The order of the levels of a sum of two powers

In the continuum in three dimensions, H = −∇² + V(r) (ħ = 1, mass ½), with V(r) = r² − 4/r^(3/2). A level's label starts with its number of radial nodes plus one. In what order do the lowest levels come, and how short a proof does each step have?

Bounds are rounded outwards (lower ones down, upper ones up), and each staircase's heights away from the curve that it bounds, sometimes with an extra margin. Gaps between levels come from the printed numbers.

At a fixed energy ε, w = √r times the radial function obeys w″ = Qw in the variable ln r, with Q = (ℓ + ½)² + r²(V − ε). By Sturm's theorem its zeros count the sector's levels below ε, and raising Q can only remove zeros. So a staircase above Q can prove that one level is below ε, and a staircase below Q that the next is above. The table lists consecutive levels from a validated integration, with the running number of states, not counting spin. It then gives the uncertified kinetic energy, the gap to the next level, between the middles of their intervals and relative to the lower one's kinetic energy, a separating ε, and the fewest steps found for the two staircases, with at most 60 each and round radii.

level | E between | states | ⟨T⟩ | gap | ε | steps
1s | −76.5 and −76.4 | 1 | 229 | 33% | −13 | 5 + 4
2s | −1.90 and −1.89 | 2 | 11.5 | 27% | 0 | 15 + 4
1p | 1.193 and 1.194 | 5 | 5.49 | 56% | 2.1 | 10 + 10
3s | 4.291 and 4.292 | 6 | 8.44 | 6.4% | – | none found
1d | 4.827 and 4.828 | 11 | 4.57 | 22% | 5.3 | 14 + 22
2p | 5.822 and 5.823 | 14 | 6.41 | 24% | 6.9 | 15 + 8
1f | 7.381 and 7.382 | 21 | 5.20 | 31% | 7.9 | 13 + 9
2d | 8.98915 and 8.98916 | 26 | 6.44 | 0.066% | – | none found
4s | 8.99340 and 8.99341 | 27 | 9.85 | – | – | –

Two of these pairs of staircases are written out below. On a step of height ±k², let a be k times its length in ln r. Then y = w′/w becomes k(y + k tanh a)/(k + y tanh a) for +k², and k(y − k tan a)/(k + y tan a) for −k². A finite first step starts w at y = k, and the last step adds a zero if it's entered with y < −k. A wall is an infinitely high step, which starts w at zero or ends the count. Each row gives the radius where a step ends, its height (proved in interval arithmetic), a, the new y and the zeros so far. The proof itself uses unrounded a and y.

For 2p < 6.9, Q = 2.25 − 4√r − 6.9r² + r⁴, and a staircase above Q must give at least two zeros:
r | height | a | y | zeros
0.13 | 2.3 | – | 1.517 | 0
0.255 | 0.7 | 0.5637 | 1.009 | 0
0.37 | −0.2 | 0.1665 | 0.6774 | 0
0.48 | −1.1 | 0.2730 | 0.3250 | 0
0.57 | −2 | 0.2430 | −0.02428 | 0
0.67 | −2.9 | 0.2753 | −0.5073 | 0
0.8 | −3.9 | 0.3502 | −1.356 | 0
1.4 | −5.3 | 1.288 | 9.024 | 1
1.65 | −12.1 | 0.5715 | 2.543 | 1
2.15 | −14.1 | 0.9939 | −1.581 | 1
2.4 | −10.5 | 0.3564 | −3.407 | 1
2.7 | −1.4 | 0.1394 | −5.993 | 1
3.1 | 21.3 | 0.6376 | −12.64 | 1
3.9 | 120.8 | 2.523 | 13.23 | 2
∞ | wall | – | – | 2

For 1f > 6.9, Q = 12.25 − 4√r − 6.9r² + r⁴, and a staircase below Q must give no zeros:
r | height | a | y | zeros
0.9 | 3.52 | – | 1.876 | 0
1.15 | 0.58 | 0.1867 | 1.386 | 0
1.35 | −1.66 | 0.2066 | 0.9110 | 0
1.55 | −3.54 | 0.2599 | 0.3637 | 0
2.4 | −5.15 | 0.9922 | −2.498 | 0
2.7 | −0.52 | 0.08493 | −3.629 | 0
3.1 | 8.52 | 0.4032 | −4.793 | 0
∞ | 31.25 | – | k ≈ 5.590 | 0

For 1f < 7.9, Q = 12.25 − 4√r − 7.9r² + r⁴, and a staircase above Q must give at least one zero:
r | height | a | y | zeros
0.77 | 12.26 | – | 3.501 | 0
1.05 | 4.41 | 0.6513 | 2.406 | 0
1.25 | 0.66 | 0.1416 | 1.779 | 0
1.45 | −2.12 | 0.2161 | 1.151 | 0
1.6 | −4.75 | 0.2145 | 0.6062 | 0
1.8 | −6.47 | 0.2996 | −0.1672 | 0
2.25 | −8.11 | 0.6355 | −2.370 | 0
2.45 | −5.4 | 0.1979 | −3.565 | 0
2.65 | −0.42 | 0.05086 | −4.998 | 0
2.9 | 9.73 | 0.2812 | −7.385 | 0
3.2 | 29.06 | 0.5307 | −14.26 | 0
4 | 133.86 | 2.582 | 12.92 | 1
∞ | wall | – | – | 1

For 2d > 7.9, Q = 6.25 − 4√r − 7.9r² + r⁴, and a staircase below Q must give at most one zero:
r | height | a | y | zeros
0.5 | 1.5 | – | 1.225 | 0
0.68 | −0.5 | 0.2174 | 0.7728 | 0
0.87 | −2.9 | 0.4196 | 0.01093 | 0
1.05 | −5.4 | 0.4370 | −1.072 | 0
1.3 | −8.9 | 0.6372 | −4.469 | 0
2.55 | −15.1 | 2.618 | −1.338 | 1
2.9 | −9.3 | 0.3922 | −3.175 | 1
3.3 | 3.7 | 0.2485 | −4.526 | 1
∞ | 31.5 | – | k ≈ 5.612 | 1